A two-dimensional donor at the focus of a hard half ellipse

Let r₁ and r₂ be the distances from z = −0.5 and z = 0.5 on the axis. An electron is kept to r₁ + r₂ < 3 and z > 0, with ψ = 0 on the boundary and H = −½∇² − 1/r₂, in effective atomic units. Enclose E, the lowest level that is odd in y, in the continuum (y, z) plane.

Bounds are rounded outwards (lower ones down, upper ones up), as are the least and greatest ratios before they are added. Gaps come from the printed numbers.

Removing the wall gives E ≥ −2/9. The disc of radius 0.5 about the nucleus fits inside, so a local-energy bound in it gives E ≤ 25.22. The disc of radius 1.5 contains the cavity, so a local-energy bound in it gives E ≥ 1.8475.

With ξ, η = (r₁ ± r₂) and ψ = y f(ξ)g(η), 2r₁r₂(H − ε)ψ/ψ = α(ξ) + β(η), where
  αf = (1 − ξ²)f″ − 3ξf′ − (½εξ² + ξ)f,
  βg = (η² − 1)g″ + 3ηg′ + (½εη² − η)g.
For positive f and g that vanish at the wall, min α + min β ≥ 0 proves E ≥ ε, and max α + max β ≤ 0 proves E ≤ ε, since (H − ε)ψ/ψ then has one sign (Barta). Put ξ = 1 + 2t in f and η = 1 − t in g, with derivatives in t from now on. When a quotient's numerator and denominator are expanded in t^j(1 − t)^(n − j), it is a weighted mean of the ratios of their coefficients.

At ε = 4.3:
  αf = −(t + t²)f″ − (1.5 + 3t)f′ − (3.15 + 10.6t + 8.6t²)f, and a finite α needs f″(1) = −(9/4)f′(1),
  f = (1 − t)(9 + 9t − 9t² − 5t³ + 5t⁴ − t⁵) = 9 − 18t² + 4t³ + 10t⁴ − 6t⁵ + t⁶,
  α = (−28.35 − 33.75t + 47.55t² − 14.25t³ − 8.35t⁴ + 41.15t⁵ − 32.4t⁶ + 8.6t⁷)/(9 + 9t − 9t² − 5t³ + 5t⁴ − t⁵),
  with ratios −28.35/9 ≈ −3.150, −232.2/72 ≈ −3.225, −750.3/234 ≈ −3.206, −1275/400 ≈ −3.188, −1257.1/390 ≈ −3.223, −695.5/218 ≈ −3.190, −195.35/65 ≈ −3.005, −19.8/8 ≈ −2.475.
  βg = −(2t − t²)g″ − (3 − 3t)g′ + (1.15 − 3.3t + 2.15t²)g, and a finite β needs g″(1) = 0,
  g = (1 − t)(7 + 2t − t²) = 7 − 5t − 3t² + t³,
  β = (23.05 + 9.2t − 7.7t² + 7.6t³ − 2.15t⁴)/(7 + 2t − t²),
  with ratios 23.05/7 ≈ 3.293, 101.4/30 ≈ 3.380, 158.2/47 ≈ 3.366, 112/32 ≈ 3.500, 30/8 ≈ 3.750.
Since −3.23 + 3.29 > 0, E ≥ 4.3.

At ε = 4.9:
  αf = −(t + t²)f″ − (1.5 + 3t)f′ − (3.45 + 11.8t + 9.8t²)f,
  f = (1 − t)(8 + 11t − 10t² − 4t³ + 3t⁴) = 8 + 3t − 21t² + 6t³ + 7t⁴ − 3t⁵,
  α = (−32.1 − 40.85t + 22.8t² + 4.5t³ + 29.85t⁴ + 3.8t⁵ − 29.4t⁶)/(8 + 11t − 10t² − 4t³ + 3t⁴),
  with ratios −32.1/8 ≈ −4.013, −233.45/59 ≈ −3.957, −662.95/165 ≈ −4.018, −954.8/226 ≈ −4.225, −709.85/161 ≈ −4.409, −228.65/57 ≈ −4.011, −41.4/8 ≈ −5.175.
  βg = −(2t − t²)g″ − (3 − 3t)g′ + (1.45 − 3.9t + 2.45t²)g,
  g = (1 − t)(6 + 2t − t²) = 6 − 4t − 3t² + t³,
  β = (20.7 + 9.5t − 9.55t² + 8.8t³ − 2.45t⁴)/(6 + 2t − t²),
  with ratios 20.7/6 ≈ 3.450, 92.3/26 ≈ 3.550, 143.15/41 ≈ 3.491, 101/28 ≈ 3.607, 27/7 ≈ 3.857.
Since −3.95 + 3.86 < 0, E ≤ 4.9.

Polynomials fitted to flatten α and β do better, and are checked exactly. Numerical solutions guide the fits and each ε. The ranges are taken at ε ≈ E, and gaps are relative to the rise 4.68 above the free level. Degree 2 gave no enclosure.
degree | range of α | range of β | lower | upper | relative gap | seconds
3 | 2.9 | 0.24 | 3.4 | 8.2 | 1.0 | 0.2
4 | 0.57 | 0.087 | 4.16 | 4.82 | 0.14 | 0.1
6 | 0.011 | 0.0025 | 4.451 | 4.463 | 0.0026 | 0.1
8 | 7.4e-5 | 1.1e-4 | 4.45692 | 4.45707 | 3.2e-5 | 0.1
11 | 2.1e-7 | 8.1e-7 | 4.45699455 | 4.45699536 | 1.7e-7 | 0.1
15 | 2.1e-10 | 1.0e-9 | 4.45699494969 | 4.45699495068 | 2.1e-10 | 0.2
α and β approach the separation constants −3.424 and 3.424 (uncertified).

Scaling the wall and both foci together:
focus's z | lower | upper
0.35 | 10.20256 | 10.20257
0.45 | 5.72708 | 5.72709
0.5 | 4.45699 | 4.45700
0.7 | 1.89623 | 1.89624